Four bosons in a triple well, in one dimension

Four bosons (ħ = m = 1) move in the continuum on the whole line, in the potential v(x) = −5.5/cosh²(x + 3) − 6/cosh²(x) − 6/cosh²(x − 3). They have the Gaussian repulsion w(r) = 2 exp(−r²). E is the lowest level, and E′ the second level.

Bounds, including those on v, orbital energies and Onsager's cost, are rounded outwards (lower ones down, upper ones up). Gaps come from the printed numbers.

Cutting the line at ±7 with Neumann conditions can only lower E, and v ≥ −0.009 outside. With one, two, three or four particles out there, their repulsion dropped and the rest bounded as below, the energy is at least −13.407 − 0.009 = −13.416, −9.252 − 2 × 0.009 = −9.270, −4.678 − 3 × 0.009 = −4.705 or −4 × 0.009 = −0.036. So a lower bound for |x| < 7 holds on the whole line, up to −13.416.

Inside the cuts, orbitals 1 to 7 have energies of at least −4.678, −4.587, −4.168, −2.531, −2.140, −1.784, −0.912. Dropping w gives E ≥ −4 × 4.678 = −18.712.

Onsager: w is positive definite, so the four particles with countercharges 0.8, 1.2 and 1.1 at −3, 0 and 3 have energy ≥ 0, self-terms included. In place of their repulsion, v gains 0.8w(|x + 3|) + 1.2w(|x|) + 1.1w(|x − 3|), at a cost of ½(4 + 0.8² + 1.2² + 1.1²)w(0) + 2.28w(3) + 0.88w(6) ≤ 7.291. The new levels inside the cuts give E ≥ −4 × 2.868 − 7.291 = −18.763, worse than dropping w.

A preliminary trial state gives E ≤ −16.65. Bazley's inequality w ≥ P[P(w + c)⁻¹P]⁻¹P − c holds for any projection P and shift c > 0. If P keeps the orbital products with energy under the cutoff −16.65 + 6c, all others stay at or above −16.65, and a finite matrix gives the bound. Projected singly, the pairs in the orbitals (1,1,1,1), even or odd under exchange, would trade means for harmonic means:
pair | number | ⟨w⟩ | 1/⟨1/(w + 0.15)⟩ − 0.15
(1,1) even | 6 | 1.305 | 0.560
First order is about −18.712 + 6 × 1.305 ≈ −10.882. The cutoff −15.75 keeps 27 states and gives −16.968. The best trial state's main configurations in the first eight orbitals have these uncertified weights.
orbitals | energy | in that matrix's lowest state | in the best trial state
(1,1,2,3) | −2 × 4.678 − 4.587 − 4.168 = −18.111 | 0.7901 | 0.8011
(1,1,1,3) | −3 × 4.678 − 4.168 = −18.202 | 0.1716 | 0.1572
(2,2,2,3) | −3 × 4.587 − 4.168 = −17.929 | 0.0007 | 0.0096
(1,1,1,2) | −3 × 4.678 − 4.587 = −18.621 | 0.0071 | 0.0070
(1,2,3,7) | −4.678 − 4.587 − 4.168 − 0.912 = −14.345 | left out | 0.0060
(2,3,4,4) | −4.587 − 4.168 − 2 × 2.531 = −13.817 | left out | 0.0021
(1,1,1,1) | −4 × 4.678 = −18.712 | 0.0023 | 0.0020
all others | – | 0.0282 | 0.0150

Rayleigh–Ritz with walls at ±7 gives upper bounds, and gaps are relative to w's effect, 2.03.
c | cutoff | Neumann states | lower | upper | gap | time
0.15 | −15.75 | 27 | −16.97 | −16.61 | 18% | 40 ms
0.5 | −13.65 | 77 | −16.77 | −16.65 | 5.9% | 50 ms
1 | −10.65 | 269 | −16.690 | −16.674 | 0.79% | 90 ms
2 | −4.65 | 1480 | −16.67854 | −16.67785 | 0.034% | 1.2 s
At the fixed cutoff −10.65, c = 0.05 gives −16.747, c = 0.5 gives −16.699, c = 1 gives −16.690 and c = 1.1 gives only the omitted states' −10.65 − 6 × 1.1 = −17.25. Altogether −16.67854 ≤ E ≤ −16.67785.

The same method encloses the other states.
state | bound without w (inside the cuts) | main orbitals and weight | lower | upper | minus E
second level | −18.621 | (1,2,2,3), 82% | −16.51944 | −16.51863 | [0.15841, 0.15991]
third level | −18.530 | (1,2,3,3), 76% | −16.1514 | −16.1481 | [0.52645, 0.53044]

Other repulsions give:
w | E | E′ − E
0.2 exp(−r²) | [−18.26990, −18.26959] | [0.12358, 0.12428]
0.5 exp(−r²) | [−17.8102, −17.8089] | [0.06049, 0.06259]
exp(−r²) | [−17.3862, −17.3842] | [0.1296, 0.1338]
3 exp(−r²) | [−16.031, −16.017] | [0.175, 0.209]